Twelve quantum particles joined as a ladder with six rungs: bounds from springs

Twelve distinguishable particles of mass 1, except that numbers 3, 4, 9 and 10 have mass 10, move in the two-dimensional continuum at zero total momentum. They are bonded along 1–2, 1–7, 2–3, 2–8, 3–4, 3–9, 4–5, 4–10, 5–6, 5–11, 6–12, 7–8, 8–9, 9–10, 10–11, 11–12, and H = Σpᵢ²/2mᵢ + Σ_bonds v(r), with ħ = 1. Bound the ground-state energy E for v = −1/r and v = r.

Bounds are rounded outwards (lower ones down, upper ones up), and the constants in their formulas in the safe direction. Percentages come from the printed numbers.

If the kinetic energy is at least Σap², with each p conjugate to its bond, then E is at least the sum of the lowest levels e(a) of ap² + v. The naive split divides each particle's 1/2m equally among its bonds. Any springs kr²/2 on the bonds give a split that wastes nothing: if their ground state has ⟨r²⟩ = D on a bond, then a = kD²/2 and p = Σₗ⟨rₗ·r⟩pₗ/⟨r²⟩ (optimized Hall–Post). In the tables D, a and e are rounded down in turn, and sums count each bond of a row. For k = 1 the normal modes' z = ω² are 0.151, 0.270, 0.453, 0.468, 0.500, 2.39, 2.40, 2.65, 2.65, 4.63, 4.64, so Σω = ΣD ≈ 13.63.
bonds | naive a | D | a
1–2, 5–6, 7–8, 11–12 | 1/4 + 1/6 = 5/12 | 1.14956 | 0.66074
1–7, 6–12 | 1/4 + 1/4 = 1/2 | 1.19648 | 0.71578
2–3, 4–5, 8–9, 10–11 | 1/6 + 1/60 = 11/60 | 0.78659 | 0.30936
2–8, 5–11 | 1/6 + 1/6 = 1/3 | 1.04826 | 0.54942
3–4, 9–10 | 1/60 + 1/60 = 1/30 | 0.36127 | 0.06525
3–9, 4–10 | 1/60 + 1/60 = 1/30 | 0.33614 | 0.05649

For v = −1/r, scaling gives e(a) = −1/a. The best springs obey k ∝ 1/D^(3/2), solved by iteration (0.2 s) and rounded.
bond | naive e | e at k = 1 | tuned k | D | a | e
1–2 (×4) | −2.400 | −1.514 | 0.002 | 24.0290 | 0.5773 | −1.733
1–7 (×2) | −2.000 | −1.398 | 0.0015 | 28.8292 | 0.6233 | −1.605
2–3 (×4) | −5.455 | −3.233 | 0.0086 | 9.0682 | 0.3535 | −2.829
2–8 (×2) | −3.000 | −1.821 | 0.0042 | 14.6972 | 0.4536 | −2.205
3–4 (×2) | −30.000 | −15.326 | 1 | 0.3812 | 0.0726 | −13.775
3–9 (×2) | −30.000 | −17.703 | 1 | 0.3811 | 0.0726 | −13.775
Summing over bonds gives E ≥ −161.420 (naive), −91.484 (k = 1) and −80.968 (tuned k). Parabolas α + 326 kr²/2 that touch v lie above it, so envelope theory gives Σα + Σω ≤ −60.652 + 2.239 × √326, and E ≤ −20.225. A Gaussian with variances sD has ⟨H⟩ ≤ 0.55975/s − 11.927/√s, so E ≤ −63.534 at s = 0.00881. Write it as exp(−ρ²/4s). Any function of this hyperradius ρ sees at most −0.10178∇² − 54.009/ρ in 22 dimensions, the operator that reproduces those terms, so E ≤ −64.987.
Thus −80.968 ≤ E ≤ −64.987. Relative to the best upper bound, the three splits fall short by 148%, 41% and 25%, and the envelope misses by 69%. Tuning the springs closes 40% of the gap left at k = 1.

For v = r, scaling gives e(a) ≥ 1.73721 a^(1/3). The best springs obey k ∝ 1/√D, solved by iteration (0.2 s) and rounded.
bond | naive e | e at k = 1 | tuned k | D | a | e
1–2 (×4) | 1.297 | 1.51308 | 0.46 | 1.67830 | 0.64783 | 1.50316
1–7 (×2) | 1.378 | 1.55398 | 0.45 | 1.77267 | 0.70703 | 1.54762
2–3 (×4) | 0.986 | 1.17491 | 0.58 | 1.04612 | 0.31736 | 1.18495
2–8 (×2) | 1.204 | 1.42283 | 0.49 | 1.46780 | 0.52783 | 1.40394
3–4 (×2) | 0.559 | 0.69937 | 0.98 | 0.37097 | 0.06743 | 0.70708
3–9 (×2) | 0.559 | 0.66656 | 1 | 0.35467 | 0.06289 | 0.69084
Summing over bonds gives E ≥ 16.532 (naive), 19.43744 (k = 1) and 19.45140 (tuned k). Parabolas α + 2 kr²/2 that touch v lie above it, so envelope theory gives Σα + Σω ≤ 7.040 + 9.986 × √2, and E ≤ 21.163. A Gaussian with variances sD has ⟨H⟩ ≤ 2.4964/s + 21.017 √s, so E ≤ 19.525 at s = 0.384. Functions of its hyperradius see at most −0.45390∇² + 4.5321 ρ in 22 dimensions, so E ≤ 19.516.
Thus 19.45140 ≤ E ≤ 19.516. Relative to the best upper bound, the three splits fall short by 15%, 0.40% and 0.33%, and the envelope misses by 8.4%. Tuning the springs closes 18% of the gap left at k = 1.